Moment hierarchy for the spin-1/2 anisotropic XY model on the triangle-decorated honeycomb lattice, J = (1, 1), η = 0.25

Spins 1/2 with Pauli matrices X, Y, Z sit on the infinite honeycomb lattice with an extra site joined to both ends of every bond. Its 2D cell has five sites (A1, A2, B1 to B3), and A2(−1,0) is A2 shifted by (−1,0) cells. Each cell's nine bonds form two symmetry classes:
class 1, J₁ = 1: A1–A2, A1–A2(−1,0), A1–A2(0,−1) (original bonds, making a connected net)
class 2, J₂ = 1: A1–B1(0,−1), A1–B2, A1–B3(−1,0), A2–B1, A2–B2, A2–B3 (making a connected net)
H = Σ J (XᵢXⱼ + η YᵢYⱼ) counts each bond once, with η = 0.25. Bound the ground-state energy per site, e.

Bounds and proved ranges are rounded outwards (lower ends down, upper ends up), and a tiny safety margin can shift even round values. Gaps and percentages come from the printed numbers.

Let x₁, x₂ be the means of ⟨XX⟩ over each class and y₁, y₂ those of ⟨YY⟩ over each class. Then e = 0.6 x₁ + 1.2 x₂ + 0.15 y₁ + 0.3 y₂. One bond splits into blocks with ZZ = −1 and 1, with levels −1.25, 1.25, −0.75, 0.75. Term by term, e ≥ −(9/5) × 1.25 = −2.2500.

Any state bounds e from above. These repeat a unit along the given cell vectors, perhaps with commuting or disjoint gates on top, so that interval arithmetic can evaluate them on the infinite lattice.
optimized unit | repeated by | e ≤
five unentangled spins | (1,0) (0,1) | −0.63 + 10⁻⁶
five spins with 9 commuting gates exp(−iθSᶻSᶻ), one a bond, in local axes | (1,0) (0,1) | −0.6795
one 15-site cluster | (1,0) (1,−3) | −0.6962
one 15-site cluster joined by three 4-site gates | (1,1) (1,−2) | −0.7045

The matrix ⟨P†Q⟩ over any list of operators is positive semidefinite in every state. A ground state averaged over symmetries keeps its energy, so entries can be equated under translations and 12 point operations, and many vanish or coincide by spin symmetries and time reversal. Optimizing over the remaining entries, or moments, is a semidefinite program, whose dual certificate is verified in interval arithmetic. Lists are centred on A1 and B1, with 1 included, and reach is the sum of an operator's sites' distances from the centre, in bonds. For example, with A1, A2, B2, A2(−1,0) as sites 0 to 3, the matrix's real part includes
P \ Q | X₀ | X₁ | X₂ | iZ₀Y₂ | iZ₀Y₃
X₀ | 1 | x₁ | x₂ | y₂ | y₁
X₁ | x₁ | 1 | x₂ | 0 | 0
X₂ | x₂ | x₂ | 1 | −⟨Z₀Z₂⟩ | 0
iZ₀Y₂ | y₂ | 0 | −⟨Z₀Z₂⟩ | 1 | ⟨Y₂Y₃⟩
iZ₀Y₃ | y₁ | 0 | 0 | ⟨Y₂Y₃⟩ | 1

rung | operators added (how many at each centre) | moments | e ≥ | relative gap to −0.7045 | uncertified x₁, x₂, y₁, y₂ | seconds
1 | X, Y, Z to reach 1 (21+9); H's own bond strings to reach 1 (12+4) | 15 | −0.9634 | 37% | −0.44, −0.49, −0.14, −0.28 | <0.1
2 | X, Y, Z to reach 2 (57+33); H's own bond strings to reach 4 (54+30) | 180 | −0.7501 | 6.5% | −0.26, −0.37, −0.26, −0.37 | <0.1
3 | other Pauli strings on bonds to reach 2 (63+21) | 262 | −0.7501 | 6.5% | −0.15, −0.43, −0.15, −0.43 | 0.1
4 | products of spins two steps apart to reach 2 (216+72) | 1087 | −0.7362 | 4.5% | −0.07, −0.46, −0.08, −0.42 | 1
5 | three-spin products to reach 2 (405+27) | 1087 | −0.7247 | 2.9% | −0.01, −0.49, −0.03, −0.42 | 2
6 | H's own bond strings to reach 6 (126+82); other Pauli strings on bonds to reach 4 (189+105); products of spins two steps apart to reach 3 (324+144); three-spin products to reach 3 (729+243) | 4069 | −0.7219 | 2.5% | 0.02, −0.51, −0.03, −0.41 | 52
Three-spin products live on connected triples.

Starting from rung 5's −0.7247, each group of operators is either dropped or extended by one shell, and the extensions' gains were used to choose rung 6:
operators | e ≥ if dropped | next reach (how many) | moments | e ≥ if extended
X, Y, Z | −0.7247 | 3 (120+81) | 2086 | −0.7246
H's own bond strings | −0.7262 | 5 (102+62) | 1625 | −0.7246
other Pauli strings on bonds | −0.7254 | 3 (147+77) | 1654 | −0.7232
products of spins two steps apart | −0.7252 | 3 (324+144) | 1975 | −0.7240
three-spin products | −0.7362 | 3 (729+243) | 1640 | −0.7229
Dropping three-spin products costs most, 0.0115 or 57% of that rung's gap. Of the extensions that were run, that of three-spin products gains most, 0.0018 or 8.9% of that rung's gap. Adding products of spins two steps apart gained 0.0139 at first, but only 0.0005 of that is lost by dropping them now.

Rung 6 raises the −2.2500 found by hand to −0.7219, with a separate certificate that isn't printed. So −0.7219 ≤ e ≤ −0.7045, which is 0.0745 to 0.0919 below the unentangled state's −0.63. Diagonalizing 15 sites with periods (1,1) (1,−2) gives an uncertified −0.7134. Minimizing and maximizing a mean under rung 5 and e ≤ −0.7045 bounds it too.
symmetry-averaged mean | rung 6, uncertified | best trial state | proved range
x₁ | 0.021 | 0.165 | −0.557 to 0.540
x₂ | −0.507 | −0.575 | −0.767 to −0.215
y₁ | −0.025 | 0.020 | not run
y₂ | −0.409 | −0.388 | −0.570 to −0.170
XX on A1–B1 (2 steps) | −0.171 | not run | −0.634 to 0.399
XX on A1–A1(1,0) (2 steps) | 0.212 | not run | −0.334 to 0.676
XX on A1–B1(1,−1) (3 steps) | −0.276 | not run | −0.770 to 0.702
XX on A1–A2(1,−1) (3 steps) | 0.062 | not run | not run
XX on A1–B1(−1,1) (4 steps) | −0.042 | not run | not run

At other values of η, rung 5 and a state with commuting gates, its repeating unit and angles chosen afresh for each row, give these bounds, beside the rung's uncertified means:
η | e ≥ | e ≤ | relative gap | x₁ | x₂ | y₁ | y₂ | XX on A1–B1
−0.35 | −0.9187 | −0.8886 | 3.4% | −0.13 | −0.34 | 0.60 | 0.73 | 0.02
−0.15 | −0.7092 | −0.6918 | 2.5% | −0.11 | −0.43 | 0.35 | 0.54 | −0.03
0.05 | −0.6243 | −0.6122 | 2.0% | −0.01 | −0.50 | −0.02 | −0.40 | −0.17
0.45 | −0.8301 | −0.7677 | 8.1% | −0.02 | −0.48 | −0.03 | −0.43 | −0.14
0.65 | −0.9391 | −0.8747 | 7.4% | −0.03 | −0.47 | −0.03 | −0.44 | −0.12
1.05 | −1.1636 | −1.0749 | 8.3% | −0.03 | −0.46 | −0.03 | −0.46 | −0.11